Bounds on the spin states of a ligand-bridged chain of ions of spin 1/2, 1 and 1/2, with an extra electron

The cluster has six orbitals and nine electrons, with model parameters in eV:
- ions A and C: orbital d₁ at ε = −1; U = 5
- ligands L and M: orbital p at ε = 0; no interaction
- ion B: orbitals d₁ and d₂ at ε = −4.4; U = 5, J = 0.8
Each atom has Σ εᵢnᵢ + U Σ nᵢ↑nᵢ↓, plus Kanamori's (U − 5J/2)nᵢnⱼ − 2J Sᵢ·Sⱼ + J(c†ᵢ↑c†ᵢ↓cⱼ↓cⱼ↑ + h.c.) for each pair of its orbitals. The hopping −t Σσ (c†ᵢσ cⱼσ + h.c.) has t = 0.6 for A(d₁)–L(p), B(d₁)–L(p), B(d₁)–M(p) and C(d₁)–M(p).

E(S) is this finite model's lowest energy with total spin S, measured from −4.2 eV, the rounded minimum without hopping. Which spin is lowest, and how much of the Hilbert space does a proof need?

Bounds are rounded outwards (lower ones down, upper ones up, after a tiny safety margin that can shift even round values). Unless stated otherwise, differences and percentages come from the printed numbers, and those marked ≤ are rounded up.

Write n(s) for an atom with n electrons and spin s. The atomic multiplets used below are
- A and C: 0(0) at 0; 1(1/2) at −1; 2(0) at 3
- L and M: 0 for any filling
- B: 1(1/2) at −4.4; 2(1) at −6.2; 2(0) at −4.6; 3(1/2) at −2.2

Sort the states of spin S into classes by the multiplet on each atom, merging classes that differ by a symmetry of the bond pattern. If a state's parts have lengths xₖ, then ⟨H⟩ ≥ Σ fₖxₖ² − 2Σ τₖₗxₖxₗ, where fₖ is class k's atomic energy and τₖₗ, for l < k, is the norm of the hopping between two classes. So this comparison matrix's lowest eigenvalue bounds E(S) from below. H also conserves the parity of the electron count in each of {A(d₁), L(p), B(d₁), M(p), C(d₁)} and B(d₂), so each parity sector can have its own matrix, and E(S) is at least the least of their bounds. Numerically a lowest state lies in (even, odd) for S = 1/2 and 3/2. There the matrix has 11 classes for S = 1/2 and six classes for S = 3/2.

class | A L B M C | f | τ to earlier rows, S = 1/2 | τ to earlier rows, S = 3/2 | x² at the bound, S = 3/2 | true weight
1 | 1(1/2) 2(0) 3(1/2) 2(0) 1(1/2) | 0 | – | – | 0.308 | 0.308
2 | 2(0) 2(0) 2(1) 2(0) 1(1/2) | 0 | – | – | 0.616 | 0.616
3 | 2(0) 2(0) 2(0) 2(0) 1(1/2) | 1.6 | – | no such state | – | –
4 | 2(0) 1(1/2) 3(1/2) 2(0) 1(1/2) | 4 | 0.849 to 1, 0.600 to 2, 0.600 to 3 | 0.849 to 1, 0.600 to 2 | 0.050 | 0.050
5 | 2(0) 2(0) 2(1) 1(1/2) 2(0) | 4 | 0.600 to 2 | 0.600 to 2 | 0.013 | 0.013
6 | 2(0) 2(0) 3(1/2) 1(1/2) 1(1/2) | 4 | 0.600 to 2, 0.600 to 3 | 0.600 to 2 | 0.012 | 0.012
7 | 2(0) 2(0) 3(1/2) 2(0) 0(0) | 5 | 0.849 to 6 | no such state | – | –
8 | 2(0) 2(0) 2(0) 1(1/2) 2(0) | 5.6 | 0.600 to 3 | no such state | – | –
9 | 2(0) 2(0) 1(1/2) 2(0) 2(0) | 5.8 | 1.04 to 5, 0.600 to 8 | no such state | – | –
10 | 2(0) 1(1/2) 3(1/2) 1(1/2) 2(0) | 8 | 0.849 to 4, 0.735 to 5, 0.735 to 8 | 0.849 to 4, 0.849 to 5 | 0.001 | 0.001
11 | 2(0) 2(0) 3(1/2) 0(0) 2(0) | 8 | 0.735 to 5, 0.849 to 6, 0.424 to 8 | no such state | – | –

With their entries unrounded, the matrices' lowest eigenvalues are at least −0.37431 and −0.34195. Next, keep all states below a cut in f. Alone they give an upper bound. Keeping their coupling to the rest, whose own block is replaced by floors from its comparison matrix, gives a lower bound. For S = 3/2 the cuts keep 4, 4, 14 and 18 of 20 states. The last row is a verified diagonalization, and the others took 0.2 s in all.

method | E(1/2) | E(3/2)
classes by charge alone | ≥ −0.5467 | ≥ −0.3887
classes by multiplet | ≥ −0.4419 | ≥ −0.3887
classes by multiplet and parity | ≥ −0.3744 | ≥ −0.3420
cut at 1 eV | [−0.375, 0.001] | [−0.342, 0.001]
cut at 3 eV | [−0.375, 0.001] | [−0.342, 0.001]
cut at 6 eV | [−0.3353, −0.3229] | [−0.3420, −0.3323]
cut at 10 eV | [−0.3353, −0.3352] | [−0.3420, −0.3419]
all states | [−0.33526, −0.33525] | [−0.34195, −0.34194]

For S = 3/2 the multiplet bound in the sector shown is tight to 10⁻⁶ eV before rounding. The ground state is a quartet, and the doublet is 6.68 to 6.70 meV higher. Given its upper bound, the rows down to the cut at 6 eV already exclude the other spin shown. Comparing the bounds by multiplet and parity with each other would wrongly favour S = 1/2.

With every hopping scaled, the bound by multiplet and parity and a numerical eigenvector give these brackets.

factor | E(1/2) | E(3/2) | width/|E(3/2)|
0.25 | [−0.0226, −0.0214] | [−0.02243, −0.02242] | ≤0.05%
0.5 | [−0.0912, −0.0854] | [−0.08878, −0.08877] | ≤0.02%
1.5 | [−0.859, −0.735] | [−0.72892, −0.72891] | ≤0.01%
2 | [−1.522, −1.288] | [−1.21683, −1.21682] | ≤0.01%